H in a slab of width 2.8: a two-sided bound from Temple's inequality, and the terms that raise the lower bound

An electron moves at distance r from a nucleus of charge 1 fixed at the origin. A hard wall confines it to −0.8 ≤ z ≤ 2. E is the ground-state energy. In atomic units
  H = −∇²/2 + V, with V = −1/r.
The task is to bound E from both sides, without a basis set. Proved bounds are rounded outwards at each step, starting from unrounded values. The window and the final percentages come from the printed energies, and a number after “at most” is rounded up.

The configurations are |z| ≤ r with −0.8 ≤ z ≤ 2. The lowest state is unique and has no nodes, so it is a function of r and z. With Δ = ∇²,
  |∇r|² = 1, |∇z|² = 1, ∇r·∇z = z/r, Δr = 2/r, Δz = 0.

Let E₁ be the next level among states of this form, or the start of their continuum if there is none. On these states (H − E)(H − E₁) ≥ 0, as no level lies between. For a trial state with mean ⟨H⟩ < E₁ and variance σ² = ⟨H²⟩ − ⟨H⟩², that gives
  ⟨H⟩ − σ²/(E₁ − ⟨H⟩) ≤ E ≤ ⟨H⟩ (Temple's inequality).
E₁ may be replaced by a proved lower bound that is still above ⟨H⟩, but not by a variational estimate, which is too high. So first bound E₁ from below.

Share the kinetic energy between K = −κ∇²/2 − 1/r and L = −η²∇²/2, with κ + η² = 1.
Take K first, without the wall. This is hydrogen-like, with levels −1/(2κn²), and among all states with this angular momentum about the axis there is one with n = 1 below those with n = 2. So its two lowest levels are at least K₀ = −1/(2κ) and K₁ = −1/(8κ).
Now take L. Motion along the walls is free, so the spectrum is continuous from its lowest point, and motion between them costs at least η²π²/15.68, where π² > 9.86. So its two lowest levels are at least L₀ = 0.6288η² and L₁ = 0.6288η².
By Weyl's inequality, E₁ is at least K₁ + L₀ and at least K₀ + L₁. Scan η from 0 to 0.95 in steps of 0.05. Some of the results, including the best, are:
  η | K₁ + L₀ | K₀ + L₁
  0 | −0.125 | −0.500
  0.3 | −0.081 | −0.493
  0.6 | 0.031 | −0.555
  0.9 | −0.149 | −2.123
  0.75 | 0.067 | −0.790
The best is η = 0.75, which proves E₁ ≥ 0.067.

Another way is to use 1/r ≤ 1/ρ, where ρ is the distance from the axis. The motions along and across the axis then separate. Across it, there is a two-dimensional hydrogen-like atom, with levels −1/(2n²), and with this angular momentum the lowest two have n = 1/2 and 3/2, and are −2 and −2/9. Along it, the levels between the walls are at least j²π²/15.68, and as π² > 9.86, those with j = 1 and 2 are at least 0.6288 and 2.515. Exciting one or the other gives at least 0.406 or 0.515, which proves E₁ ≥ 0.406.

The better of these is E₁ ≥ 0.406. Now take ψ = wP exp(−S), where w = 1.6 + 1.2z − z² vanishes on the wall. For any function g,
  H(g exp(−S)) = (Wg + ∇S·∇g − Δg/2) exp(−S), with W = V + ΔS/2 − |∇S|²/2.
The variance is the mean square of Hψ/ψ − ⟨H⟩, the deviation of the local energy. Each round shows how much of it lies in a few regions, but chooses its term by scanning a fixed list of 16 terms for P and 3 for S. A constant in a denominator is tried at two values, and the better is used. Terms are ranked by the lower bound that they give. The best term, one of the next four, the one with the lowest ⟨H⟩ and a few drawn at random are shortlisted and optimized more thoroughly, and the best of them is kept. A large variational calculation, which is no part of the proof, is done first to set the regions and the constants, to measure gains and to judge when to stop.
The tables below are only computed. Those of the shortlists use unrounded values, and leave out near-ties with the best. For each state that is kept, P is optimized again after S is rounded, and ⟨H⟩ and σ² are enclosed by quadrature with rigorous error bounds.

Start with S = 0.8r and P = 1.
Then ⟨H⟩ ≈ −0.0289 and σ² ≤ 0.0826. Temple's correction is at most 0.0826/0.434 ≤ 0.191, which proves −0.220 ≤ E ≤ −0.028.

Round 1. Of four regions, which may overlap, those with the most variance are:
  region | probability | share of σ² | mean deviation there
  r < 0.44 | 5% | 32% | −0.45
  z < −0.22 | 8% | 32% | −0.10
  z > 1.2 | 7% | 22% | −0.35
With all the parameters optimized again for each shortlisted term:
  term | its coefficient | ⟨H⟩ | σ² | lower bound
  r²z² in P | 0.0061 | −0.0368 | 0.0739 | −0.204
  z² in P | 0.17 | −0.0560 | 0.0344 | −0.130
  rz in P | 0.052 | −0.0302 | 0.0689 | −0.188
  z²/(3 + r) in P | 0.88 | −0.0571 | 0.0302 | −0.122
Keep z²/(3 + r) in P. Rounded, S = 0.97r and P = 1 + 0.9z²/(3 + r).
Then ⟨H⟩ ≈ −0.05710 and σ² ≤ 0.0302. Temple's correction is at most 0.0302/0.463 ≤ 0.0653, which proves −0.1225 ≤ E ≤ −0.0571.

Round 2. Of four regions, which may overlap, those with the most variance are:
  region | probability | share of σ² | mean deviation there
  r < 0.44 | 7% | 26% | −0.15
  r > 2.3 | 10% | 15% | 0.08
  z < −0.22 | 7% | 61% | −0.06
With all the parameters optimized again for each shortlisted term:
  term | its coefficient | ⟨H⟩ | σ² | lower bound
  z²/r in P | no gain (meaning under about 1% of what is left to gain)
  r² in P | 0.031 | −0.0515 | 0.0318 | −0.121
  z³ in P | 0.014 | −0.0571 | 0.0292 | −0.120
  z/(0.5 + r) in P | −0.11 | −0.0596 | 0.0219 | −0.107
Keep z/(0.5 + r) in P. Rounded, S = r and P = 1 + 0.9z²/(3 + r) − 0.1z/(0.5 + r).
Then ⟨H⟩ ≈ −0.05976 and σ² ≤ 0.0220. Temple's correction is at most 0.0220/0.465 ≤ 0.0474, which proves −0.1072 ≤ E ≤ −0.0597.

Round 3. Of four regions, which may overlap, those with the most variance are:
  region | probability | share of σ² | mean deviation there
  r > 2.3 | 9% | 20% | 0.06
  z < −0.22 | 8% | 77% | 0.06
  z > 1.2 | 8% | 18% | −0.04
With all the parameters optimized again for each shortlisted term:
  term | its coefficient | ⟨H⟩ | σ² | lower bound
  z²/r in P | no gain
  z in P | 0.088 | −0.0593 | 0.0192 | −0.101
  rz² in P | −0.0072 | −0.0597 | 0.0216 | −0.106
  rz in P | 0.044 | −0.0588 | 0.0175 | −0.096
  r² in S | 0.012 | −0.0605 | 0.0212 | −0.106
Keep rz in P, although r² in S gives a lower ⟨H⟩. Rounded, S = r and P = 1 + 0.9z²/(3 + r) − 0.12z/(0.5 + r) + 0.04rz.
Then ⟨H⟩ ≈ −0.05933 and σ² ≤ 0.0175. Temple's correction is at most 0.0175/0.465 ≤ 0.0377, which proves −0.0971 ≤ E ≤ −0.0593.
In one more round, the best term closes less than a fifth of the gap from the last table's best bound to the large calculation's E, so stop here.

The best of these bounds are −0.0971 ≤ E ≤ −0.0597. The window is 0.037 wide. The large variational calculation gives E ≈ −0.0627 and E₁ ≤ 0.485 (computed). So 92% of the window lies below E, and a better bound on E₁ could cut Temple's correction by at most 15%.